Adding strictly correlated electrons to 6 sites of a square lattice

A finite lattice model has any number of electrons, at most one per site. The sites are A (2,0), B (0,1), C (1,1), D (2,1), E (1,2), F (2,2):

      A
  B C D
    E F

The softened Coulomb pair energy 120/√(r² + 1) is rounded to w = 85, 69, 54, 49 at squared distances r² = 1, 2, 4, 5. For 0 ≤ x ≤ 0.75 the mean occupations are ρ = A x, B 0.05 + x, C 0.75, D 0.6, E 0.25 + x, F 0.45. A plan is a mixture of configurations (lists of occupied sites) with these means, and V(x) is the least mean repulsion of any plan.

The pair energies are
   B  C  D  E  F
A 49 69 85 49 54
B    85 54 69 49
C       85 85 69
D          69 85
E             85

Lower bounds. For a potential u on the sites, let c be the least of repulsion minus summed u over the 64 configurations. Averaging over a plan gives V(x) ≥ c + Σ u_i ρ_i(x), a line of slope u_A + u_B + u_E. Each u below is optimal at the stated x, and a configuration that attains c is in brackets.
1. At x = 0, u = (123, 123, 170, 166, 154, 150) has c = 192 − 443 = −251 (ACF) and Σuρ = 339.25 + 400x, so V ≥ 88.25 + 400x.
2. At x = 0.75, u = (247, 252, 319, 304, 293, 273) has c = 663 − 1384 = −721 (ABCEF) and Σuρ = 630.35 + 792x, so V ≥ −90.65 + 792x.
3. Lines 1 and 2 cross at x ≈ 0.46, where u = (183, 192, 239, 235, 219, 215) has c = 375 − 829 = −454 (ABCF) and Σuρ = 481.35 + 594x, so V ≥ 27.35 + 594x.
4. Lines 1 and 3 cross at x ≈ 0.31, where u = (172, 183, 230, 215, 210, 206) has c = 375 − 791 = −416 (ABCF) and Σuρ = 455.85 + 565x, so V ≥ 39.85 + 565x.
5. Lines 2 and 3 cross at x ≈ 0.60, where u = (192, 208, 264, 244, 244, 224) has c = 375 − 888 = −513 (ABCF) and Σuρ = 516.6 + 644x, so V ≥ 3.6 + 644x.
6. Lines 1 and 4 cross at x ≈ 0.29, where u = (123, 134, 181, 166, 154, 150) has c = 192 − 454 = −262 (ACF) and Σuρ = 348.05 + 411x, so V ≥ 86.05 + 411x.
7. Lines 3 and 4 cross at x ≈ 0.43, where u = (183, 183, 230, 226, 210, 206) has c = 375 − 802 = −427 (ABCF) and Σuρ = 462.45 + 576x, so V ≥ 35.45 + 576x.
8. Lines 2 and 5 cross at x ≈ 0.64, where u = (236, 252, 308, 288, 288, 268) has c = 663 − 1352 = −689 (ABCEF) and Σuρ = 609 + 776x, so V ≥ −80 + 776x.
9. Lines 2 and 8 cross at x ≈ 0.67, where u = (247, 252, 319, 299, 288, 268) has c = 663 − 1374 = −711 (ABCEF) and Σuρ = 623.85 + 787x, so V ≥ −87.15 + 787x.

Upper bounds. At both ends, and wherever the highest line changes, a plan attains it:
x = 0: 0.4 CF + 0.3 CD + 0.2 DE + 0.05 BDF + 0.05 CDE costs 0.4·69 + 0.3·85 + 0.2·69 + 0.05·188 + 0.05·239 = 88.25.
Lines 1 and 6, x = 2.2/11 = 0.2: 0.25 CDE + 0.2 ACF + 0.2 BDE + 0.2 CF + 0.1 CD + 0.05 BDF costs 0.25·239 + 0.2·192 + 0.2·192 + 0.2·69 + 0.1·85 + 0.05·188 = 168.25.
Lines 6 and 4, x = 46.2/154 = 0.3: 0.35 CDE + 0.3 ACF + 0.2 BDE + 0.1 BCF + 0.05 BDF costs 0.35·239 + 0.3·192 + 0.2·192 + 0.1·203 + 0.05·188 = 209.35.
Lines 4 and 7, x = 4.4/11 = 0.4: 0.45 CDE + 0.2 ABCF + 0.1 ABEF + 0.1 ACF + 0.1 BDE + 0.05 BDF costs 0.45·239 + 0.2·375 + 0.1·355 + 0.1·192 + 0.1·192 + 0.05·188 = 265.85.
Lines 7 and 3, x = 8.1/18 = 0.45: 0.5 CDE + 0.25 ABCF + 0.15 ABEF + 0.05 ABDE + 0.05 BDF costs 0.5·239 + 0.25·375 + 0.15·355 + 0.05·375 + 0.05·188 = 294.65.
Lines 3 and 5, x = 23.75/50 = 0.475: 0.475 CDE + 0.225 ABCF + 0.175 ABEF + 0.075 ABDE + 0.05 BCDF costs 0.475·239 + 0.225·375 + 0.175·355 + 0.075·375 + 0.05·427 = 309.5.
Lines 5 and 8, x = 83.6/132 = 19/30: 19/60 ACEF + 19/60 BCDE + 7/30 ABDE + 1/15 ABCF + 0.05 BCDF + 1/60 ABEF costs (19/60)·411 + (19/60)·447 + (7/30)·375 + (1/15)·375 + 0.05·427 + (1/60)·355 = 6172/15.
Lines 8 and 9, x = 7.15/11 = 0.65: 0.3 ACEF + 0.3 BCDE + 0.25 ABDE + 0.05 ABCEF + 0.05 ABCF + 0.05 BCDF costs 0.3·411 + 0.3·447 + 0.25·375 + 0.05·663 + 0.05·375 + 0.05·427 = 424.4.
Lines 9 and 2, x = 3.5/5 = 0.7: 0.25 ABDE + 0.25 BCDE + 0.2 ABCEF + 0.2 ACEF + 0.05 ACDE + 0.05 BCDF costs 0.25·375 + 0.25·447 + 0.2·663 + 0.2·411 + 0.05·442 + 0.05·427 = 463.75.
x = 0.75: 0.3 ABCEF + 0.25 BCDE + 0.2 ABDE + 0.1 ACDE + 0.1 ACEF + 0.05 ABDEF costs 0.3·663 + 0.25·447 + 0.2·375 + 0.1·442 + 0.1·411 + 0.05·648 = 503.35.
Mixing neighbouring plans attains it in between, so V is exact throughout. Its greatest sag below its end-to-end chord is 44.94, and relative to that the largest gap was 61% with 2 lines, 13% with 3 or 4, 2.3% with 5, 1.0% with 6 or 7 and 0.38% with 8.

At a kink two potentials are optimal, so their difference stops a combination of counts n from fluctuating:
x | slope | in every optimal plan
0.2 | 400 → 411 | n(BC) = 1
0.3 | 411 → 565 | 8n(EF) + 7n(ABCD) = 22
0.4 | 565 → 576 | n(AD) = 1
0.45 | 576 → 594 | n(BCDEF) = 3
0.475 | 594 → 644 | 25n(CE) + 16n(B) + 9n(ADF) = 59, and also n(BCE) = 2
19/30 | 644 → 776 | n(ABCDEF) = 4
0.65 | 776 → 787 | n(ACD) = 2
0.7 | 787 → 792 | n(DEF) = 2
For any bias b between 411 and 565, V(x) − bx is least at x = 0.3. Of the slope's overall rise of 392, the kinks where the total number is sharp carry 154 at x = 0.3 (three electrons) and 132 at x = 19/30 (four electrons).